Moment hierarchy for the spin-1/2 XYZ model on the simple cubic lattice, η = 0.5, Δ = 0.4

Spins 1/2 with Pauli matrices X, Y, Z sit on the infinite simple cubic lattice. Its 3D cell has one site (A), and A(1,0,0) is A shifted by (1,0,0) cells. Each cell's three bonds are equivalent, with J = 1: A–A(1,0,0), A–A(0,1,0), A–A(0,0,1).
H = Σ J (XᵢXⱼ + η YᵢYⱼ + Δ ZᵢZⱼ) counts each bond once, with η = 0.5 and Δ = 0.4. Bound the ground-state energy per site, e.

Bounds and proved ranges are rounded outwards (lower ends down, upper ends up). Gaps and percentages come from the printed numbers.

Let x be the mean of ⟨XX⟩ over the bonds, y that of ⟨YY⟩ over the bonds and z that of ⟨ZZ⟩ over the bonds. Then e = 3x + 1.5 y + 1.2 z. Squares give a first bound. Products are symmetrized, so that anticommuting strings cancel, and a string outside H is bounded by ±1.
Call A site 0 and A(1,0,0), A(−1,0,0), A(0,1,0), A(0,−1,0), A(0,0,1), A(0,0,−1) sites 1 to 6, with T₁ = X₀X₁+X₀X₂+X₀X₃+X₀X₄+X₀X₅+X₀X₆, T₂ = Y₀Y₁+Y₀Y₂+Y₀Y₃+Y₀Y₄+Y₀Y₅+Y₀Y₆ and T₃ = Z₀Z₁+Z₀Z₂+Z₀Z₃+Z₀Z₄+Z₀Z₅+Z₀Z₆. For V = 7.9 + T₁ + 0.54 T₂ + 0.46 T₃,
  0 ≤ V² = 62.41 + 15.8 T₁ + 8.532 T₂ + 7.268 T₃ + T₁² + 1.08 T₁T₂ + 0.92 T₁T₃ + 0.2916 T₂² + 0.4968 T₂T₃ + 0.2116 T₃².
On average T₁ = 6x, T₂ = 6y, T₃ = 6z, T₁² ≤ 36, T₁T₂ = −6z, T₁T₃ = −6y, T₂² ≤ 36, T₂T₃ = −6x and T₃² ≤ 36, so 91.8192 x + 45.672 y + 37.128 z ≥ −116.5252.
Multiplying by 0.03232 gives e ≥ −3.7661 + R, with the remainder R = 0.03241 x + 0.02389 y + 0.00003 z (rounded away from zero). Since x ≥ −1, y ≥ −1 and z ≥ −1, R ≥ −0.05633. So e ≥ −3.8225.

Any state bounds e from above. These repeat a unit along the given cell vectors, perhaps with commuting or disjoint gates on top, so that interval arithmetic can evaluate them on the infinite lattice.
optimized unit | repeated by | e ≤
two unentangled spins | (1,1,0) (1,0,1) (0,1,1) | −3 + 10⁻⁶
two spins with 6 commuting gates exp(−iθSᶻSᶻ), one a bond, in local axes | (1,1,0) (1,0,1) (0,1,1) | −3.1186
one 16-site cluster | (2,−2,0) (1,1,2) (1,1,−2) | −3.0709
one 16-site cluster joined by four 4-site gates | (2,−2,0) (1,1,2) (1,1,−2) | −3.1010

The matrix ⟨P†Q⟩ over any list of operators is positive semidefinite in every state. A ground state averaged over symmetries keeps its energy, so entries can be equated under translations and 48 point operations, and many vanish or coincide by spin symmetries and time reversal. Optimizing over the remaining entries, or moments, is a semidefinite program, whose dual certificate is verified in interval arithmetic. The list is centred on A, with 1 included, and reach is the sum of an operator's sites' distances from the centre, in bonds. For example, with A, A(1,0,0), A(−1,0,0), A(0,1,0) as sites 0 to 3, the matrix's real part includes
P \ Q | X₀ | X₁ | X₂ | iZ₀Y₂ | iZ₀Y₃
X₀ | 1 | x | x | y | y
X₁ | x | 1 | ⟨X₁X₂⟩ | 0 | 0
X₂ | x | ⟨X₁X₂⟩ | 1 | −z | 0
iZ₀Y₂ | y | 0 | −z | 1 | ⟨Y₂Y₃⟩
iZ₀Y₃ | y | 0 | 0 | ⟨Y₂Y₃⟩ | 1

rung | operators added (how many) | moments | e ≥ | relative gap to −3.1186 | uncertified x, y, z | seconds
1 | X, Y, Z to reach 1 (21); H's own bond strings to reach 1 (18) | 9 | −3.2637 | 4.7% | −0.90, −0.21, −0.21 | <0.1
2 | X, Y, Z to reach 3 (189) | 66 | −3.2637 | 4.7% | −0.90, −0.21, −0.21 | 0.1
3 | other Pauli strings on bonds to reach 1 (36) | 66 | −3.1425 | 0.77% | −0.95, −0.11, −0.11 | 0.2
4 | products of spins two steps apart to reach 2 (297) | 288 | −3.1349 | 0.52% | −0.95, −0.10, −0.10 | 0.8
5 | three-spin products to reach 2 (405) | 678 | −3.1292 | 0.34% | −0.95, −0.10, −0.10 | 4
6 | H's own bond strings to reach 3 (108); other Pauli strings on bonds to reach 3 (216); three-spin products to reach 3 (1215) | 1371 | −3.1231 | 0.14% | −0.96, −0.09, −0.09 | 28
Three-spin products live on connected triples.

Starting from rung 5's −3.1292, each group of operators is either dropped or extended by one shell, and the extensions' gains were used to choose rung 6:
operators | e ≥ if dropped | next reach (how many) | moments | e ≥ if extended
X, Y, Z | −3.1300 | 4 (387) | 1356 | −3.1271
H's own bond strings | −3.1292 | 3 (108) | 807 | −3.1270
other Pauli strings on bonds | −3.1295 | 3 (216) | 834 | −3.1251
products of spins two steps apart | −3.1361 | not run | – | –
three-spin products | −3.1349 | 3 (1215) | 1371 | −3.1232
Dropping products of spins two steps apart costs most, 0.0069 or 65% of that rung's gap. Of the extensions that were run, that of three-spin products gains most, 0.006 or 57% of that rung's gap. Adding other Pauli strings on bonds gained 0.1212 at first, but only 0.0003 of that is lost by dropping them now.

Rung 6 raises the −3.8225 worked out above to −3.1231, with a separate certificate that isn't printed. So −3.1231 ≤ e ≤ −3.1186, which is 0.1186 to 0.1231 below the unentangled state's −3. Diagonalizing 16 sites with periods (2,−2,0) (1,1,2) (1,1,−2) gives an uncertified −3.1265, which the lower bound rules out for the infinite lattice. Minimizing and maximizing a mean under rung 5 and e ≤ −3.1186 bounds it too.
symmetry-averaged mean | rung 6, uncertified | best trial state | proved range
x | −0.958 | −0.962 | −0.977 to −0.922
y | −0.094 | −0.086 | −0.135 to −0.069
z | −0.091 | −0.086 | −0.130 to −0.068
XX on A–A(1,1,0) (2 steps) | 0.949 | not run | 0.908 to 0.973
XX on A–A(2,0,0) (2 steps) | 0.949 | not run | 0.908 to 0.973
XX on A–A(1,1,1) (3 steps) | −0.949 | not run | −0.975 to −0.903
XX on A–A(2,1,0) (3 steps) | −0.949 | not run | not run
XX on A–A(2,1,1) (4 steps) | 0.949 | not run | not run

At other values of Δ, rung 5 and a state with commuting gates, its repeating unit and angles chosen afresh for each row, give these bounds, beside the rung's uncertified means:
Δ | e ≥ | e ≤ | relative gap | x | y | z | XX on A–A(1,1,0)
−0.2 | −3.0145 | −3.0134 | 0.037% | −0.99 | −0.03 | −0.03 | 0.99
0 | −3.0397 | −3.0372 | 0.082% | −0.99 | −0.06 | −0.05 | 0.98
0.2 | −3.0777 | −3.0724 | 0.17% | −0.97 | −0.08 | −0.07 | 0.97
0.6 | −3.1964 | −3.1752 | 0.67% | −0.93 | −0.12 | −0.13 | 0.91
0.8 | −3.2854 | −3.2415 | 1.4% | −0.88 | −0.15 | −0.18 | 0.86
1.2 | −3.9210 | −3.8689 | 1.3% | −0.18 | −0.14 | −0.88 | 0.07